Delsarte–Yudin and Cohn–Woo three-point bounds for 23 particles on the sphere S⁴ with the Gaussian core exp(−2r²)

N = 23 classical particles lie on the unit sphere in ℝ⁵, and r is the chord between two. The energy E sums exp(−2r²) over all 253 pairs, and E₀ is its minimum.

Bounds are rounded outwards (lower ones down, upper ones up). The percentages that pairs and triples leave or close come from the printed bounds, and shares of the slack are rounded so that they add up.

With t = x·y = 1 − r²/2, a pair has f(t) = exp(4t − 4). The zonal polynomials of S⁴ are P₁ = t, P₂ = (5t² − 1)/4, P₃ = (7t³ − 3t)/4, P₄ = (21t⁴ − 14t² + 1)/8, P₅ = (33t⁵ − 30t³ + 5t)/8, … By the addition theorem, each structure factor S_k = 1 + (2/23) Σ_pairs P_k(t) is a sum of squares. For h = Σ c_k P_k,
E = 264.5 c₀ − 11.5 h(1) + Σ_pairs (f − h) + 11.5 Σ_(k≥1) c_k S_k,
so E₀ ≥ 264.5 c₀ − 11.5 h(1) if h ≤ f and c₁, c₂, … ≥ 0.

Where should h touch f? The uniform moments are ⟨t^j⟩ = 0, 1/5, 0, 3/35, 0, … If S₁ to S_m vanished, a particle's 22 partners would have Σ t^j = 23⟨t^j⟩ − 1 = −1, 18/5, −1, 34/35, −1, … up to j = m. Rule m, the Gauss or Radau quadrature for these sums, puts w partners at each root t of a polynomial. As f's derivatives are nonnegative, its Hermite interpolant there is an h ≤ f. Each has c_k ≥ 0, and proves E₀ ≥ 11.5 Σ w f. The last column is the rule's own 1 + Σ w P_(m+1)(t), which no real configuration can make negative. All entries are calculated from the unrounded t and w.
m | polynomial | t (w) | f(t) | lower bound | S_(m+1)
1 | 22t + 1 | −1/22 (22) | 0.01527 | 3.86 | −4.4
2 | (t + 1)(105t − 13) | −1 (3.31), 0.124 (18.69) | 0.0003355, 0.03005 | 6.47 | −4.0
3 | 85t² + 20t − 13 | −0.526 (9.06), 0.291 (12.94) | 0.002234, 0.05860 | 8.955 | −0.49
4 | (t + 1)(91t² + 14t − 13) | −1 (0.43), −0.463 (9.37), 0.309 (12.2) | 0.0003355, 0.002878, 0.06299 | 9.147 | 1.7
At m = 5, 21t³ + 70t² + 11t − 10 has a root outside (−1, 1). Rule 4 has S₆ = 2.9, S₇ = −0.41, S₈ = 0.62, S₉ = 0.98, S₁₀ = 1.6. Imposing S_k ≥ 0 up to k = 18 gives 9.156.

For an explicit h of degree 4, round the nodes to −1, −0.5, −0.5, 0.3, 0.3 (doubled where h is tangent). Calculated unrounded and shown to 5 decimals, f's divided differences are
order 0: 0.00034, 0.00248, 0.00248, 0.06081, 0.06081
order 1: 0.00429, 0.00992, 0.07291, 0.24324
order 2: 0.01126, 0.07875, 0.21291
order 3: 0.05192, 0.1677
order 4: 0.08906
h = 0.00034 + 0.00429(t + 1) + 0.01126(t + 1)(t + 0.5) + 0.05192(t + 1)(t + 0.5)² + 0.08906(t + 1)(t + 0.5)²(t − 0.3)
= 0.01655 + 0.07494t + 0.17298t² + 0.20332t³ + 0.08906t⁴
= 0.05878 + 0.16207 P₁ + 0.18589 P₂ + 0.11618 P₃ + 0.03393 P₄.
Here f − h = (t + 1)(t + 0.5)²(t − 0.3)² f⁽⁵⁾(ξ)/120 ≥ 0, h(1) = 0.55685 and E₀ ≥ 9.14.

Could real particles follow rule 4? Call its shells A, B, C. The polynomials ℓ_a = Σ ℓ_ak P_k that are 1 on shell a and 0 on the others are 0.0813 + 0.2188 P₁ + 1.1375 P₂, 0.2624 − 1.6674 P₁ − 1.9299 P₂, 0.6563 + 1.4487 P₁ + 0.7924 P₂. Sums of their products would be uniform averages, so a pair in shell c, at t, would carry 23 Σ ℓ_ak ℓ_bk P_k(t)/n_k − ℓ_a(1)δ_bc − ℓ_b(1)δ_ac triangles with the other sides a and b, where n_k = 1, 5, 14 counts harmonics. The table uses the unrounded t and ℓ, and takes each triangle on one of its sides.
ab on c | Gram determinant | count
AA on A | −4 | −0.818
AB on A | −2.139 | 1.897
AC on A | −0.478 | −1.648
BB on A | −0.856 | −5.087
BC on A | −0.024 | 12.561
CC on A | −0.381 | 1.285
BB on B | 0.16 | 2.444
BC on B | 0.609 | 6.161
CC on B | 0.507 | 5.459
CC on C | 0.773 | 6.959
The count is negative for AA on A, AC on A and BB on A. The count is positive, although a negative determinant forbids the triangle, for AB on A, BC on A and CC on A.

For three distinct particles x, y, z let u = x·y, v = x·z, p = y·z − uv and q = (1 − u²)(1 − v²). The zonal polynomials of the azimuths about x become Q₀ = 1, Q₁ = p, Q₂ = (4p² − q)/3, Q₃ = 2p³ − pq, Q₄ = (16p⁴ − 12p²q + q²)/5, Q₅ = (16p⁵ − 16p³q + 3pq²)/3, … Averaged over triples, M_k[i, j] = 21⟨u^i v^j Q_k⟩ + ⟨u^(i+j) (1 − u²)^k⟩ is positive semidefinite, by the same addition theorem, and the Gram determinant requires q ≥ p². A semidefinite program adds this up to total degree D, and interval arithmetic verifies its bound.
D | moments | nearest shells t (w) with w > 0.06, uncertified | lower bound | seconds
8 | 40 | −1 (0.1), −0.84 (0.9), −0.44 (8.9), 0.31 (12) | 9.183 | 0.4
10 | 66 | −0.82 (1), −0.45 (8.4), −0.03 (0.9), 0.32 (11.6) | 9.213 | 0.4
12 | 101 | …, −0.79 (0.4), −0.59 (4.1), −0.34 (5.5), 0.19 (2.1), 0.33 (9.9) | 9.225 | 1.2
14 | 146 | …, −0.62 (3.3), −0.38 (5.8), −0.09 (0.7), 0.25 (4.7), 0.35 (7.1) | 9.2330 | 3.5
16 | 203 | −1 (0.1), −0.47 (9.5), 0.2 (4.3), 0.34 (8) | 9.2349 | 11
At D = 14 and 16 the partners aren't all resolved into sharp shells. Each t is a group's mean, and the rms spread about the means is 0.03 and 0.10.

The best of 1000 numerical descents has, numerically, 14 kinds of site, with t from −0.793 to 0.486. Its verified energy gives 9.2349 ≤ E₀ ≤ 9.3323. Random positions average 17.799, so the correlation energy (the amount that the upper bound saves) is 8.467. Pairs alone leave 2.1% of the correlation energy. Triples close 15.3% of that at D = 8, 32.3% at D = 10, 39.1% at D = 12, 43.7% at D = 14 and 44.8% at D = 16, leaving 1.2%.

At D = 10 the gain over pairs (uncertified) falls to 89% without M₀, 16% without M₁, 36% without M₂ and 25% without M₃. It stays above 95% without any one of q ≥ p², M₄ and M₅. At D = 16, S₁ to S₈ are 0, 0.0011, 0, 0.029, 2.0, 2.1, 0.36, 0.50 in the relaxed optimum (where 0 means under 10⁻⁴) and 2.2×10⁻⁷, 0.0037, 0.021, 0.013, 2.2, 1.7, 0.48, 0.67 in the trial. On the trial, the certificate's slack comes from penalized triangles (27%), M₃ (25%), M₂ (17%), M₀ (14%), M₁ (11%) and smaller terms (6%).